Spin-1 Ising chain, with J₁, J₂, K₂ and D

An infinite chain has spins S = 0 or ±1. The energy is the sum over i of w = J₁Sᵢ₋₁Sᵢ + J₂Sᵢ₋₂Sᵢ + K₂Sᵢ₋₂²Sᵢ² + DSᵢ². Bound the least energy per site, E₀, over all sequences, for (J₁, J₂, K₂, D) = (1, 3, −1, 1), (1, 2, 3, −1) and (−6, 3, 3, 2).

A sequence is a walk v → v′ on 9 states, the last two symbols, and w(x) is the cost of appending x. For any function u, u(v′) − u(v) telescopes, so E₀ ≥ min [w + u(v′) − u(v)] over all steps. Any cycle's mean cost is an upper bound, and the best u reaches the minimum mean cycle.

For (1, 3, −1, 1), no step is cheaper than appending − to ++, so E₀ ≥ −1 − 3 − 1 + 1 = −4. Let fₖ(v) = min [w + fₖ₋₁(v′)], with f₀ = 0, be the least cost of k steps from v.

v | w(+) | w(0) | w(−) | f₁ | f₂ | f₃ | f₄
++ | 4 | 0 | −4 | −4 | −6 | −10 | −12
+0 | 3 | 0 | −3 | −3 | −3 | −6 | −9
+− | 2 | 0 | −2 | −2 | −6 | −8 | −12
0+ | 2 | 0 | 0 | 0 | −3 | −6 | −8
00 | 1 | 0 | 1 | 0 | 0 | −2 | −5
0− | 0 | 0 | 2 | 0 | −3 | −6 | −8
−+ | −2 | 0 | 2 | −2 | −6 | −8 | −12
−0 | −3 | 0 | 3 | −3 | −3 | −6 | −9
−− | −4 | 0 | 4 | −4 | −6 | −10 | −12

Cutting the walk into free pieces of k steps gives E₀ ≥ min fₖ/k = −4, −3, −10/3, −3. Karp's algorithm finds the cycle (++−−), which gives E₀ ≤ −3, leaving gaps of 14%, 0, 4.8%, 0. Gaps are relative to the full range of the energy per site, from the minimum to the maximum mean cycle, 7. Take u = min [fₖ + 3k] over k = 0 to 4. Then no excess Δ = w + u(v′) − u(v) + 3 is negative:

v | u | Δ(+) | Δ(0) | Δ(−)
++ | −1 | 7 | 4 | 0
+0 | 0 | 6 | 3 | 0
+− | 0 | 5 | 3 | 0
0+ | 0 | 4 | 3 | 3
00 | 0 | 4 | 3 | 4
0− | 0 | 3 | 3 | 4
−+ | 0 | 0 | 3 | 5
−0 | 0 | 0 | 3 | 6
−− | −1 | 0 | 4 | 7

Δ vanishes along −− → −+ → ++ → +− → −−, which repeats (++−−), so E₀ = K₂ + D − J₂ = −3. No other cycle ties. A cheapest fault, …(++−−) +−− (++−−)…, pays 5 on −+ → +−. Now vary J₂ alone. As E₀ is concave, certificates at the crossings and limits (not shown) prove the whole table.

a ground state | E₀ | range
(+−) | J₂ − 1 | J₂ ≤ 1/2
(++−−) | −J₂ | J₂ ≥ 1/2

For (1, 2, 3, −1), no step is cheaper than appending − to 0+, so E₀ ≥ −1 − 1 = −2.

v | w(+) | w(0) | w(−) | f₁ | f₂ | f₃ | f₄
++ | 5 | 0 | −1 | −1 | −1 | −2 | −3
+0 | 4 | 0 | 0 | 0 | −2 | −3 | −3
+− | 3 | 0 | 1 | 0 | 0 | −2 | −3
0+ | 0 | 0 | −2 | −2 | −2 | −2 | −4
00 | −1 | 0 | −1 | −1 | −3 | −3 | −3
0− | −2 | 0 | 0 | −2 | −2 | −2 | −4
−+ | 1 | 0 | 3 | 0 | 0 | −2 | −3
−0 | 0 | 0 | 4 | 0 | −2 | −3 | −3
−− | −1 | 0 | 5 | −1 | −1 | −2 | −3

So E₀ ≥ min fₖ/k = −2, −3/2, −1, −1. Karp's algorithm finds the cycle (+00−), which gives E₀ ≤ −3/4, leaving gaps of 22%, 13%, 4.3%, 4.3%. Gaps are relative to the full range, 23/4. Take u = min [fₖ + (3/4)k] over k = 0 to 4. Then no excess Δ = w + u(v′) − u(v) + 3/4 is negative:

v | u | Δ(+) | Δ(0) | Δ(−)
++ | −1/4 | 23/4 | 1/4 | 0
+0 | −3/4 | 17/4 | 0 | 1/4
+− | 0 | 15/4 | 0 | 3/2
0+ | −5/4 | 7/4 | 5/4 | 0
00 | −3/2 | 0 | 3/4 | 0
0− | −5/4 | 0 | 5/4 | 7/4
−+ | 0 | 3/2 | 0 | 15/4
−0 | −3/4 | 1/4 | 0 | 17/4
−− | −1/4 | 0 | 1/4 | 23/4

Δ vanishes along 0− → −+ → +0 → 00 → 0−, which repeats (+00−), so E₀ = (2D − J₁)/4 = −3/4. Other cycles, such as (+−00), have no excess either. In all, 8 steps on 7 states lie on such cycles. The largest eigenvalue of their adjacency matrix is the root 1.1892 of x⁴ − 2, whose logarithm, 0.173, is the residual entropy per site. Now vary D alone.

a ground state | E₀ | range
(++−−) | 1 + D | D ≤ −3
(+0−) | 2D/3 | −3 ≤ D ≤ −3/2
(+00−) | (2D − 1)/4 | −3/2 ≤ D ≤ 1/2
(0) | 0 | D ≥ 1/2

For (−6, 3, 3, 2), no step is cheaper than appending − to +−, so E₀ ≥ −6 − 3 + 3 + 2 = −4.

v | w(+) | w(0) | w(−) | f₁ | f₂ | f₃ | f₄
++ | 2 | 0 | 8 | 0 | 0 | −2 | −2
+0 | 8 | 0 | 2 | 0 | −2 | −2 | −2
+− | 14 | 0 | −4 | −4 | −4 | −4 | −6
0+ | −4 | 0 | 8 | −4 | −4 | −4 | −6
00 | 2 | 0 | 2 | 0 | −2 | −2 | −2
0− | 8 | 0 | −4 | −4 | −4 | −4 | −6
−+ | −4 | 0 | 14 | −4 | −4 | −4 | −6
−0 | 2 | 0 | 8 | 0 | −2 | −2 | −2
−− | 8 | 0 | 2 | 0 | 0 | −2 | −2

So E₀ ≥ min fₖ/k = −4, −2, −4/3, −3/2. Karp's algorithm finds the cycle (++0−−0), which gives E₀ ≤ −2/3, leaving gaps of 23%, 9.1%, 4.5%, 5.7%. Gaps are relative to the full range, 44/3. Take u = min [fₖ + (2/3)k] over k = 0 to 4. Then no excess Δ = w + u(v′) − u(v) + 2/3 is negative:

v | u | Δ(+) | Δ(0) | Δ(−)
++ | 0 | 8/3 | 0 | 16/3
+0 | −2/3 | 6 | 2/3 | 0
+− | −10/3 | 44/3 | 10/3 | 0
0+ | −10/3 | 0 | 10/3 | 26/3
00 | −2/3 | 0 | 2/3 | 0
0− | −10/3 | 26/3 | 10/3 | 0
−+ | −10/3 | 0 | 10/3 | 44/3
−0 | −2/3 | 0 | 2/3 | 6
−− | 0 | 16/3 | 0 | 8/3

Δ vanishes along −0 → 0+ → ++ → +0 → 0− → −− → −0, which repeats (++0−−0), so E₀ = (J₁ − J₂ + K₂ + 2D)/3 = −2/3. No other cycle ties. A cheapest fault, …(++0−−0) 0−−0 (++0−−0)…, pays 2/3 on −0 → 00. Now vary J₂ alone.

a ground state | E₀ | range
(+) | J₂ − 1 | J₂ ≤ 1/2
(++00) | −1/2 | 1/2 ≤ J₂ ≤ 5/2
(++0−−0) | (1 − J₂)/3 | 5/2 ≤ J₂ ≤ 7
(++−−) | 5 − J₂ | J₂ ≥ 7